Randomly frozen atoms in a harmonic sodalite net: the zero-point energy

Atoms of mass 1 on the infinite sodalite net (the corners and edges of space-filling truncated octahedra) have one displacement x each. A site has 4 neighbours. A bond costs ½K(x_i − x_j)², with K = 1, and each site has a tether ½x². Independently, with probability 1/2, each atom is frozen in place.
Bound the quantum ground-state energy per atom, e, with ħ = 1.

Bounds and ranges, including those in percent, are rounded outwards (lower ends down, upper ends up). Gaps and other percentages come from the printed bounds.

Let ξ = 1 or 0 be the factor on an atom's inverse mass, so that ξ_k = ⟨ξᵏ⟩ = 1/2 for every k ≥ 1. With D the force-constant matrix in mass-weighted coordinates, e = ½ tr √D per atom. This is 1.092783 to 1.092784 if every ξ = 1, and 0 if every ξ = 0. It is jointly concave in the ξ's and, as a trace norm, jointly convex in their square roots. By Jensen's inequality, the uniform crystal with ξ = 1/2 gives e ≤ 0.773, and that with ξ = 1/4 = ⟨√ξ⟩² gives e ≥ 0.546. The latter is also the energy of two pure domains, up to rounding.

At most μ₀ = 1/2 mode per atom can have ω > 0. The moments μ_k = tr Dᵏ per atom are sums over closed walks on the atoms. Staying has the weight 5/m, and stepping along a bond −K/m. Using one atom j times brings a factor ξ_j:
μ₁ = 5ξ₁ = 5/2
μ₂ = 25ξ₂ + 4ξ₁² = 27/2
μ₃ = 125ξ₃ + 60ξ₁ξ₂ = 155/2
μ₄ = 625ξ₄ + 400ξ₁ξ₃ + 204ξ₂² + 24ξ₁²ξ₂ + 4ξ₁⁴ = 1867/4
μ₅ = 3125ξ₅ + 2500ξ₁ξ₄ + 2600ξ₂ξ₃ + 300ξ₁²ξ₃ + 300ξ₁ξ₂² + 100ξ₁³ξ₂ = 11675/4

Now 2e sums ω over the modes, and μ_k sums ω²ᵏ. By Hölder's inequality, e ≤ ½√(μ₀μ₁) ≤ 0.5591 and e ≥ ½√(μ₁³/μ₂) ≥ 0.5379. Polynomials that are nonnegative for ω ≥ 0 and have no odd power beyond ω, summed over the modes, do better:
(ω − 2)²(ω − 3)²(ω² + 10ω + 31) = ω⁶ − 32ω⁴ + 583ω² − 1500ω + 1116 ≥ 0, so 3000e ≤ 1116μ₀ + 583μ₁ − 32μ₂ + μ₃, or e ≤ 0.5537.
ω(ω − 2)²(ω − 3)²(31ω³ + 310ω² + 1111ω + 1500) = 31ω⁸ − 842ω⁶ + 8623ω⁴ − 50004ω² + 54000ω ≥ 0, so 108000e ≥ 50004μ₁ − 8623μ₂ + 842μ₃ − 31μ₄, or e ≥ 0.5498.

Such polynomials with n double roots need the moments up to μ_2n, and the best roots are Gauss nodes. The moments are exact, from an expansion in the fluctuations of ξ with the listed number of terms.
n | μ_2n/μ_(2n−1) | terms | e ≥ | e ≤ | gap/upper bound | seconds from n − 1 to n
2 | 6.02 | 225 | 0.55197 | 0.55329 | 0.24% | 0.003
3 | 6.44 | 1371 | 0.552994 | 0.553101 | 0.019% | 0.004
4 | 6.73 | 7796 | 0.553079 | 0.553091 | 0.0022% | 0.02
5 | 6.93 | 42662 | 0.553088 | 0.553090 | 0.00036% | 0.07
In all, 0.553088 ≤ e ≤ 0.553090.

The random mixture lies 1.225% to 1.226% above two pure domains. At other probabilities, with n = 6:
probability | μ₁ | μ₂ | e ≥ | e ≤ | excess over domains
0.1 | 4.5 | 25.74 | 0.986066 | 0.986073 | 0.260% to 0.262%
0.25 | 3.75 | 21 | 0.824798 | 0.824801 | 0.635% to 0.637%
0.75 | 1.25 | 6.5 | 0.278062 | 0.278063 | 1.781% to 1.782%
0.9 | 0.5 | 2.54 | 0.111575 | 0.111576 | 2.101% to 2.103%